Mean-field theory and entanglement in the transverse-field Ising model on a square with a triangular roof

Each site has a spin ½ with Pauli matrices X, Y, Z, and a string is a product of these. Is the lowest energy of a product of single-site states also a lower bound on the lowest eigenvalue E₀?
  (a) H = 2Z₁Z₂ + 2Z₁Z₄ + Z₁Z₅ + 2Z₂Z₃ + Z₂Z₅ + Z₃Z₄ − 3X₁ − 3X₂ − 5X₃ − 5X₄ − 5X₅
  (b) H = 3Z₁Z₂ + 3Z₁Z₄ + 3Z₁Z₅ + 3Z₂Z₃ + 3Z₂Z₅ + 2Z₃Z₄ − 5X₁ − 5X₂ − 2X₃ − 2X₄ − 5X₅

Bounds are rounded outwards (lower ones down, upper ones up). Percentages come from the rounded numbers as printed.

(a) Such a product, with Bloch vectors (xᵢ, yᵢ, zᵢ), has the energy E = 2z₁z₂ + 2z₁z₄ + z₁z₅ + 2z₂z₃ + z₂z₅ + z₃z₄ − 3x₁ − 3x₂ − 5x₃ − 5x₄ − 5x₅. Each vector has length at most 1, so with one Lagrange multiplier for each site,
  L = 3(x₁² + z₁²) + 3(x₂² + z₂²) + 5(x₃² + z₃²) + 5(x₄² + z₄²) + 5(x₅² + z₅²) ≤ 21,
and completing the squares gives
  2E + L + 21 = 3(x₁ − 1)² + 3(x₂ − 1)² + 5(x₃ − 1)² + 5(x₄ − 1)² + 5(x₅ − 1)² + (1/5)(2z₂ + 5z₃ + z₄)² + (1/5)(z₁ + z₂ + 5z₅)² + (1/50)(9z₁ + 10z₂ − 2z₄)² + (59/50)(z₁ + 2z₄)².
So every product of single-site states, and every mixture of them, has E ≥ −(21 + 21)/2 = −21.

Now allow entanglement, and start from the state with X₁ = X₂ = X₃ = X₄ = X₅ = 1. With c = cos θ and s = sin θ, U = exp(iθG/2) has U†PU = cP + i·sPG if P anticommutes with G. Apply U in turn for
  G = Y₁Z₂, c₁ = 24/25, s₁ = −7/25
  G = Z₁Y₄, c₂ = 24/25, s₂ = −7/25
  G = Z₂Y₃, c₃ = 24/25, s₃ = −7/25
Only products of the fixed strings have nonzero means in the starting state, so ⟨Z₁Z₂⟩ = s₁ = −7/25, ⟨Z₁Z₄⟩ = s₂ = −7/25, ⟨Z₁Z₅⟩ = ⟨Z₂Z₅⟩ = 0, ⟨Z₂Z₃⟩ = s₃ = −7/25, ⟨Z₃Z₄⟩ = s₁s₂s₃ = −343/15625, ⟨X₁⟩ = c₁c₂ = 576/625, ⟨X₂⟩ = c₁c₃ = 576/625, ⟨X₃⟩ = c₃ = 24/25, ⟨X₄⟩ = c₂ = 24/25, ⟨X₅⟩ = 1. This gives ⟨H⟩ = 2·(−7/25) + 2·(−7/25) + 2·(−7/25) − 343/15625 − 3·(576/625) − 3·(576/625) − 5·(24/25) − 5·(24/25) − 5 ≤ −21.8315. That is 4.0% deeper than the bound on products. So mean-field theory gives no lower bound, and every ground state is entangled.

On any set of mutually anticommuting strings P, Σ⟨P⟩² ≤ 1, because the operator Σ⟨P⟩P has the mean Σ⟨P⟩² and squares to that same number. These inequalities can be added with weights. The weighted sets
  6 × {Z₁Z₂, X₁}
  3 × {Z₁Z₂, X₂}
  3 × {Z₂Z₃, X₂}
  6 × {Z₂Z₃, X₃}
  9 × {Z₁Z₄, X₄}
  4 × {Z₃Z₄, X₃}
  1 × {Z₃Z₄, X₄}
  5 × {Z₁Z₅, X₅}
  5 × {Z₂Z₅, X₅}
add up to 9⟨Z₁Z₂⟩² + 9⟨Z₁Z₄⟩² + 5⟨Z₁Z₅⟩² + 9⟨Z₂Z₃⟩² + 5⟨Z₂Z₅⟩² + 5⟨Z₃Z₄⟩² + 6⟨X₁⟩² + 6⟨X₂⟩² + 10⟨X₃⟩² + 10⟨X₄⟩² + 10⟨X₅⟩² ≤ 42. By Cauchy–Schwarz, with each squared coupling divided by its coefficient in that sum,
  ⟨H⟩² ≤ 42·(4/9 + 4/9 + 1/5 + 4/9 + 1/5 + 1/5 + 9/6 + 9/6 + 25/10 + 25/10 + 25/10) = 2611/5,
so all states have ⟨H⟩ ≥ −22.8517.

Hence −22.8517 ≤ E₀ ≤ −21.8315, a gap of 4.7% of the trial energy's depth below the spectrum's mean (at 0). Numerically (uncertified) E₀ ≈ −21.9964, so the lower bound has 84% of the slack.

(b) Here E = 3z₁z₂ + 3z₁z₄ + 3z₁z₅ + 3z₂z₃ + 3z₂z₅ + 2z₃z₄ − 5x₁ − 5x₂ − 2x₃ − 2x₄ − 5x₅. With
  L = 7(x₁² + z₁²) + 7(x₂² + z₂²) + (9/2)(x₃² + z₃²) + (9/2)(x₄² + z₄²) + 5(x₅² + z₅²) ≤ 28,
we have
  2E + L + 877/63 = 5(x₅ − 1)² + (1/7)(7x₁ − 5)² + (1/7)(7x₂ − 5)² + (1/18)(9x₃ − 4)² + (1/18)(9x₄ − 4)² + (1/5)(3z₁ + 3z₂ + 5z₅)² + (1/18)(6z₂ + 9z₃ + 4z₄)² + (1/180)(9z₁ + 24z₂ − 10z₄)² + (1/76)(19z₁ + 14z₄)² + (163/342)z₄².
So every product of single-site states has E ≥ −(28 + 877/63)/2 = −2641/126 ≥ −20.9604.

Now allow entanglement, and take these blocks side by side (unnormalized, with Z = 1 on ↑):
  2|↑↑↑⟩ + 3|↑↑↓⟩ + 2|↑↓↑⟩ + 2|↑↓↓⟩ + 5|↓↑↑⟩ + 5|↓↑↓⟩ + 3|↓↓↑⟩ + 2|↓↓↓⟩ on sites 1, 2 and 5, with ⟨X₁⟩ = ⟨X₂⟩ = 5/6, ⟨Z₁⟩ = −1/2, ⟨Z₂⟩ = 1/2, ⟨X₅⟩ = 41/42, ⟨Z₁Z₂⟩ = −8/21, ⟨Z₁Z₅⟩ = ⟨Z₂Z₅⟩ = −5/42
  2|↑↑⟩ + |↑↓⟩ + 7|↓↑⟩ + 2|↓↓⟩ on sites 3 and 4, with ⟨X₃⟩ = ⟨X₄⟩ = 16/29, ⟨Z₃⟩ = −24/29, ⟨Z₄⟩ = 24/29, ⟨Z₃Z₄⟩ = −21/29
A term's mean is the product of its parts' means in the blocks. This gives ⟨H⟩ = 3·(−8/21) + 3·(−1/2)·(24/29) + 3·(−5/42) + 3·(1/2)·(−24/29) + 3·(−5/42) + 2·(−21/29) − 5·(5/6) − 5·(5/6) − 2·(16/29) − 2·(16/29) − 5·(41/42) = −8611/406 ≤ −21.2093. That is 1.2% deeper than the bound on products, so the ground state is entangled.

The weighted sets
  5 × {Z₁Z₂, X₁}
  5 × {Z₂Z₃, X₂}
  2 × {Z₁Z₄, X₁}
  3 × {Z₁Z₄, X₄}
  3 × {Z₃Z₄, X₃}
  5 × {Z₁Z₅, X₅}
  2 × {Z₂Z₅, X₂}
  3 × {Z₂Z₅, X₅}
add up to 5⟨Z₁Z₂⟩² + 5⟨Z₁Z₄⟩² + 5⟨Z₁Z₅⟩² + 5⟨Z₂Z₃⟩² + 5⟨Z₂Z₅⟩² + 3⟨Z₃Z₄⟩² + 7⟨X₁⟩² + 7⟨X₂⟩² + 3⟨X₃⟩² + 3⟨X₄⟩² + 8⟨X₅⟩² ≤ 28. By Cauchy–Schwarz,
  ⟨H⟩² ≤ 28·(9/5 + 9/5 + 9/5 + 9/5 + 9/5 + 4/3 + 25/7 + 25/7 + 4/3 + 4/3 + 25/8) = 1303/2,
so all states have ⟨H⟩ ≥ −√2606/2 ≥ −25.5245.

Hence −25.5245 ≤ E₀ ≤ −21.2093, a gap of 20% of the trial energy's depth below the spectrum's mean (at 0). Numerically E₀ ≈ −22.0659, so the lower bound has 80% of the slack.